Degenerate orbitals and ferromagnetism on a graph of seven sites and 17 bonds

N electrons have the one-particle Hamiltonian T for each spin, and a repulsion U > 0 on every site. Find the lowest eigenvalue E₀ and all ground states for
  (a) T = (c₁†c₂ + 2c₁†c₃ − c₁†c₄ − c₁†c₅ + c₂†c₃ − c₂†c₄ − c₂†c₅ + 2c₂†c₆ − 2c₂†c₇ − c₃†c₄ − c₃†c₅ + c₄†c₅ − c₄†c₆ + c₄†c₇ − c₅†c₆ + c₅†c₇ − 2c₆†c₇ + h.c.) + 4c₂†c₂ + c₅†c₅; N = 2
  (b) T = (c₁†c₂ + 2c₁†c₃ + c₁†c₄ + c₁†c₅ + c₂†c₃ + c₂†c₄ + c₂†c₅ + c₂†c₆ + c₂†c₇ + c₃†c₄ + c₃†c₅ + c₄†c₅ + c₄†c₆ + c₄†c₇ + c₅†c₆ + c₅†c₇ + 2c₆†c₇ + h.c.) + c₂†c₂ + c₅†c₅; N = 2
  (c) T = (2c₁†c₂ + 4c₁†c₃ + 2c₁†c₄ + 4c₁†c₅ + c₂†c₃ + c₂†c₄ + 2c₂†c₅ + c₂†c₆ + c₂†c₇ + c₃†c₄ + 2c₃†c₅ + 2c₄†c₅ + 2c₄†c₆ + c₄†c₇ + 4c₅†c₆ + 2c₅†c₇ + 3c₆†c₇ + h.c.) + 6c₁†c₁ + c₂†c₂ + 10c₅†c₅ + 3c₆†c₆; N = 2
  (d) T = (2c₁†c₂ + 2c₁†c₃ + c₁†c₄ + c₁†c₅ + 2c₂†c₃ + 2c₂†c₄ + c₂†c₅ + 4c₂†c₆ + 2c₂†c₇ + c₃†c₄ + c₃†c₅ + c₄†c₅ + c₄†c₆ + c₄†c₇ + c₅†c₆ + c₅†c₇ + 3c₆†c₇ + h.c.) + 7c₂†c₂ + c₅†c₅ + 3c₆†c₆; N = 2

(a) With b = c₁ + c₂ + c₃ − c₄, c₁ + c₃ − c₅, 2c₂ + c₆ − c₇, c₄ + c₅ − c₆ + c₇, c₂ − c₅, Σ b†b has T's hoppings and the diagonal (2, 6, 2, 2, 3, 2, 2). So T = Σ b†b − 2Σ c†c, and as the squares and the repulsion are nonnegative, E₀ ≥ −2N = −4. Equality requires that no site is doubly occupied, and that all electrons are in orbitals that every b annihilates. These are spanned by
  φ₁ = (−1, 0, 1, 0, 0, 0, 0)
  φ₂ = (0, 0, 0, 0, 0, 1, 1)
Filling each with spin up reaches the bound. Sites 3 and 7 belong to one orbital each, so in a ground state each orbital has just one electron. Where two orbitals overlap, avoiding double occupancy then makes their spins symmetric (Mielke and Tasaki). No two orbitals overlap. That leaves free spins 1/2 and 1/2, or 4 ground states, at E₀ = −4.

(b) With b = c₁ + c₂ + c₃ + c₄, c₁ + c₃ + c₅, c₂ + c₆ + c₇, c₄ + c₅ + c₆ + c₇, c₂ + c₅, Σ b†b has T's hoppings and the diagonal (2, 3, 2, 2, 3, 2, 2). So T = Σ b†b − 2Σ c†c, and E₀ ≥ −2N = −4. The null orbitals are
  φ₁ = (−1, 0, 1, 0, 0, 0, 0)
  φ₂ = (0, 0, 0, 0, 0, −1, 1)
Sites 3 and 7 belong to one orbital each. No two orbitals overlap. That leaves free spins 1/2 and 1/2, or 4 ground states, at E₀ = −4.

(c) With b = 2c₁ + c₂ + c₃ + c₄, 2c₁ + c₃ + 2c₅, c₂ + c₆ + c₇, c₄ + 2c₅ + 2c₆ + c₇, c₂ + 2c₅, Σ b†b has T's hoppings and the diagonal (8, 3, 2, 2, 12, 5, 2). So T = Σ b†b − 2Σ c†c, and E₀ ≥ −2N = −4. The null orbitals are
  φ₁ = (−1, 0, 2, 0, 0, 0, 0)
  φ₂ = (−1, −2, 0, 4, 1, −8, 10)
Sites 3 and 7 belong to one orbital each. Overlaps link φ₁ and φ₂ at site 1, so the ground states are one multiplet of spin 1, at E₀ = −4.

(d) With b = c₁ + 2c₂ + c₃ + c₄, c₁ + c₃ + c₅, 2c₂ + 2c₆ + c₇, c₄ + c₅ + c₆ + c₇, c₂ + c₅, Σ b†b has T's hoppings and the diagonal (2, 9, 2, 2, 3, 5, 2). So T = Σ b†b − 2Σ c†c, and E₀ ≥ −2N = −4. The null orbitals are
  φ₁ = (−1, 0, 1, 0, 0, 0, 0)
  φ₂ = (1, 1, 0, −3, −1, −6, 10)
Sites 3 and 7 belong to one orbital each. Overlaps link φ₁ and φ₂ at site 1, so the ground states are one multiplet of spin 1, at E₀ = −4.